Concavity in a coupling for a lattice exciton on the complete bipartite graph of 2 + 3 sites

The bonds ⟨ij⟩ are 1–3, 1–4, 1–5, 2–3, 2–4, 2–5. An electron hops with amplitude −t and a hole with −t′. They have energy U on the same site and V on bonded sites. Bound the lowest eigenvalue E(U) over the whole range given, and at its midpoint the ground-state mean O of dH/dU, which is the projector on sharing a site.
  (a) t = 1; t′ = 2; V = 0; −4 ≤ U ≤ 0
  (b) t = 2; t′ = 3; V = 0; −7 ≤ U ≤ −1
  (c) t = 3; t′ = 3; V = −1; −15 ≤ U ≤ −9
  (d) t = 3; t′ = 2; V = 0; −3 ≤ U ≤ −1

Bounds are rounded outwards (lower ones down, upper ones up). Percentages come from the rounded numbers as printed.

(a) Let ψ depend on the particles' sites, in the order named. No off-diagonal element is positive, so by Perron–Frobenius some ground state is nonnegative and has every symmetry. Up to the site permutations (3 4 5), (1 2) and (3 4), the amplitudes (with their weights) are ψ₁ on [1,1] (2), ψ₂ on [1,2] (2), ψ₃ on [1,3] (6), ψ₄ on [3,1] (6), ψ₅ on [3,3] (3), ψ₆ on [3,4] (6). The weight w counts the configurations that share an amplitude. H is symmetric for the squared norm Σ wψ², and ⟨H⟩ = Σ wψ(Hψ)/Σ wψ². On the amplitudes, H acts as
  (Hψ)₁ = Uψ₁ − 6ψ₃ − 3ψ₄
  (Hψ)₂ = −6ψ₃ − 3ψ₄
  (Hψ)₃ = −2ψ₁ − 2ψ₂ − ψ₅ − 2ψ₆
  (Hψ)₄ = −ψ₁ − ψ₂ − 2ψ₅ − 4ψ₆
  (Hψ)₅ = −2ψ₃ − 4ψ₄ + Uψ₅
  (Hψ)₆ = −2ψ₃ − 4ψ₄

For any positive ψ, the lowest level is a weighted average of the entry-by-entry ratios Hψ/ψ, as the overlap of ψ with that nonnegative ground state shows. So the least ratio is a lower bound (Barta). Barta's bound at the two ends:
  at U = −4, ψ = (56, 30, 29, 28, 37, 20) gives Hψ = (−482, −258, −249, −240, −318, −170) and E ≥ −241/28 ≥ −8.61
  at U = 0, ψ = (60, 60, 49, 49, 40, 40) gives Hψ = (−441, −441, −360, −360, −294, −294) and E ≥ −7.35
A minimum of linear functions is concave, so in between E lies above the chord through these bounds: E ≥ −7.35 + 0.315U.

The trial state (14, 10, 9, 9, 9, 7) gives
  E ≤ [−2268 − 1620 − 3834 − 3780 − 1458 − 2268 + (392 + 243)U]/(392 + 200 + 486 + 486 + 243 + 294) = (−15228 + 635U)/2101,
so −7.980 ≤ E(−2) ≤ −7.85. The midpoint's ground state is a trial state at both ends, so E(midpoint ± s) ≤ E(midpoint) ± sO. Thus (−7.35 + 7.85)/2 ≤ O ≤ (−7.85 + 8.61)/2, or 0.250 ≤ O ≤ 0.380. Numerically (uncertified) E(−2) ≈ −7.854 and O ≈ 0.303, so the range is 43% of |O|.

(b) Now
  (Hψ)₁ = Uψ₁ − 9ψ₃ − 6ψ₄
  (Hψ)₂ = −9ψ₃ − 6ψ₄
  (Hψ)₃ = −3ψ₁ − 3ψ₂ − 2ψ₅ − 4ψ₆
  (Hψ)₄ = −2ψ₁ − 2ψ₂ − 3ψ₅ − 6ψ₆
  (Hψ)₅ = −4ψ₃ − 6ψ₄ + Uψ₅
  (Hψ)₆ = −4ψ₃ − 6ψ₄

Barta's bound at the two ends:
  at U = −7, ψ = (58, 30, 29, 29, 39, 20) gives Hψ = (−841, −435, −422, −413, −563, −290) and E ≥ −422/29 ≥ −14.56
  at U = −1, ψ = (59, 54, 45, 45, 40, 36) gives Hψ = (−734, −675, −563, −562, −490, −450) and E ≥ −563/45 ≥ −12.52
The chord gives E ≥ −12.18 + 0.34U.

The trial state (13, 9, 8, 8, 9, 6) gives
  E ≤ [−3120 − 2160 − 5184 − 5136 − 2160 − 2880 + (338 + 243)U]/(338 + 162 + 384 + 384 + 243 + 216) = (−20640 + 581U)/1727,
so −13.540 ≤ E(−4) ≤ −13.29. The ends then give (−12.52 + 13.29)/3 ≤ O ≤ (−13.29 + 14.56)/3, or 0.256 ≤ O ≤ 0.424. Numerically E(−4) ≈ −13.300 and O ≈ 0.326, so the range is 52% of |O|.

(c) Now
  (Hψ)₁ = Uψ₁ − 9ψ₃ − 9ψ₄
  (Hψ)₂ = −9ψ₃ − 9ψ₄
  (Hψ)₃ = −3ψ₁ − 3ψ₂ − ψ₃ − 3ψ₅ − 6ψ₆
  (Hψ)₄ = −3ψ₁ − 3ψ₂ − ψ₄ − 3ψ₅ − 6ψ₆
  (Hψ)₅ = −6ψ₃ − 6ψ₄ + Uψ₅
  (Hψ)₆ = −6ψ₃ − 6ψ₄

Barta's bound at the two ends:
  at U = −15, ψ = (60, 18, 21, 21, 40, 12) gives Hψ = (−1278, −378, −447, −447, −852, −252) and E ≥ −213/10 = −21.3
  at U = −9, ψ = (6, 3, 3, 3, 4, 2) gives Hψ = (−108, −54, −54, −54, −72, −36) and E ≥ −18
The chord gives E ≥ −13.05 + 0.55U.

The trial state (12, 5, 5, 5, 8, 3) gives
  E ≤ [−2160 − 900 − 2940 − 2940 − 1440 − 1080 + (288 + 192)U]/(288 + 50 + 150 + 150 + 192 + 54) = (−11460 + 480U)/884,
so −19.650 ≤ E(−12) ≤ −19.47. The ends then give (−18 + 19.47)/3 ≤ O ≤ (−19.47 + 21.3)/3, or 0.490 ≤ O ≤ 0.610. Numerically E(−12) ≈ −19.487 and O ≈ 0.547, so the range is 22% of |O|.

(d) Now
  (Hψ)₁ = Uψ₁ − 6ψ₃ − 9ψ₄
  (Hψ)₂ = −6ψ₃ − 9ψ₄
  (Hψ)₃ = −2ψ₁ − 2ψ₂ − 3ψ₅ − 6ψ₆
  (Hψ)₄ = −3ψ₁ − 3ψ₂ − 2ψ₅ − 4ψ₆
  (Hψ)₅ = −6ψ₃ − 4ψ₄ + Uψ₅
  (Hψ)₆ = −6ψ₃ − 4ψ₄

Barta's bound at the two ends:
  at U = −3, ψ = (39, 30, 26, 26, 26, 20) gives Hψ = (−507, −390, −336, −339, −338, −260) and E ≥ −339/26 ≥ −13.04
  at U = −1, ψ = (59, 54, 45, 45, 40, 36) gives Hψ = (−734, −675, −562, −563, −490, −450) and E ≥ −563/45 ≥ −12.52
The chord gives E ≥ −12.26 + 0.26U.

The trial state (14, 12, 10, 10, 9, 8) gives
  E ≤ [−4200 − 3600 − 7620 − 7680 − 2700 − 4800 + (392 + 243)U]/(392 + 288 + 600 + 600 + 243 + 384) = (−30600 + 635U)/2507,
so −12.780 ≤ E(−2) ≤ −12.71. The ends then give (−12.52 + 12.71) ≤ O ≤ (−12.71 + 13.04), or 0.190 ≤ O ≤ 0.330. Numerically E(−2) ≈ −12.715 and O ≈ 0.261, so the range is 54% of |O|.